Frustrating spins 1/2 on a 13-site fragment of the face-centred cubic lattice

All 13 sites have spin s = 1/2. H = Σ J Sᵢ·Sⱼ over 20 bonds:
J = 3 on 1–3, 1–6, 1–7, 1–10, 2–5, 2–12, 4–8, 5–9, 8–11, 11–13
J = 1 on 2–6, 4–7, 6–9, 7–11
J = x on 3–6, 3–7, 5–12, 6–10, 7–10, 8–13
As x rises from 0, bound the first point x* at which the ground state's total spin changes.

Bounds are rounded outwards (lower ones down, upper ones up), and the intercepts and slopes of the states' lines are rounded up. Percentages come from the printed bounds.

Write H = A + xB. For x ≤ 0, Lieb–Mattis applies to the sublattices {1,2,4,9,11} and {3,5,6,7,8,10,12,13}, of spins 5×1/2 = 5/2 and 8×1/2 = 4, so S = 3/2. Let E be the lowest energy with S = 3/2, and F that of the other 6 sectors. Certified diagonalization (0.1 s) gives, at x = 0:
S | multiplets | energy ≥ | slope ⟨B⟩ ≤
1/2 | 429 | −13.530 | 0.827
3/2 | 572 | −14.545 | 1.328
5/2 | 429 | −12.261 | 1.347
7/2 | 208 | −9.911 | 1.372
9/2 | 65 | −4.539 | 1.432
The 2 sectors left out have energy ≥ 0.865.

Split B into solvable pieces, with S(…) summing spins:
  S(3,10)·S(6,7) ≥ −1×(1 + 1) = −2
  S₅·S₁₂ ≥ −(1/2)×(1/2 + 1) = −0.75; likewise S₈·S₁₃
So B ≥ −2 − 2×0.75 = −3.5. By Weyl, F ≥ −13.53 − 3.5x while E's state at x = 0 gives E ≤ −14.544 + 1.328x, so x* ≥ 1.014/4.828 ≥ 0.210.

E and F are concave, so they lie above their chords and below their states' lines ⟨A⟩ + x⟨B⟩. The spin holds while one of E's lines is under F's chords, and has changed once one of F's lines is under E's chords. A coarse scan first finds the spin changed at x = 1, so start there.
x = 1: E ≥ −13.276 with line −14.452 + 1.177x, and F ≥ −13.663 (S = 1/2) with line −13.083 − 0.579x.
  −14.452 + 1.177x minus F's chord is −0.922 at 0 and 0.388 at 1, so x* ≥ 1×0.922/1.31 ≥ 0.703.
  −13.083 − 0.579x minus E's chord is 1.462 at 0 and −0.386 at 1, so x* ≤ 1×1.462/1.848 ≤ 0.792.
x = 0.75: E ≥ −13.578 with line −14.505 + 1.237x, and F ≥ −13.527 (S = 1/2) with line −13.148 − 0.503x.
  [0, 0.75] is safe: at worst, at 0.75, −13.577 < −13.527.
  −14.505 + 1.237x minus F's chord is −0.05025 at 0.75 and 0.395 at 1, so x* ≥ 0.75 + 0.25×0.05025/0.44525 ≥ 0.7782.
  −13.148 − 0.503x minus E's chord is 0.05275 at 0.75 and −0.375 at 1, so x* ≤ 0.75 + 0.25×0.05275/0.42775 ≤ 0.7809.
x = 0.782: E ≥ −13.5386 with line −14.5005 + 1.2302x, and F ≥ −13.543 (S = 1/2) with line −13.1402 − 0.515x.
  −14.5005 + 1.2302x minus F's chord is −0.05085 at 0.75 and 0.0045164 at 0.782, so x* ≥ 0.75 + 0.032×0.05085/0.0553664 ≥ 0.7793.
  −13.1402 − 0.515x minus E's chord is 0.05155 at 0.75 and −0.00433 at 0.782, so x* ≤ 0.75 + 0.032×0.05155/0.05588 ≤ 0.7796.

So 0.7793 ≤ x* ≤ 0.7796. The width is 0.038% of the lower end, and Weyl's bound reached 27% of that end. To first order in x, S = 1/2 would cross at (−13.53 + 14.545)/(1.328 − 0.827) ≈ 2.03. Classical spins start to cant near 0.750. Further diagonalization finds a ground state with S = 1/2 at x = 0.782, 1, 1.5, 2, 3, 5 and 10.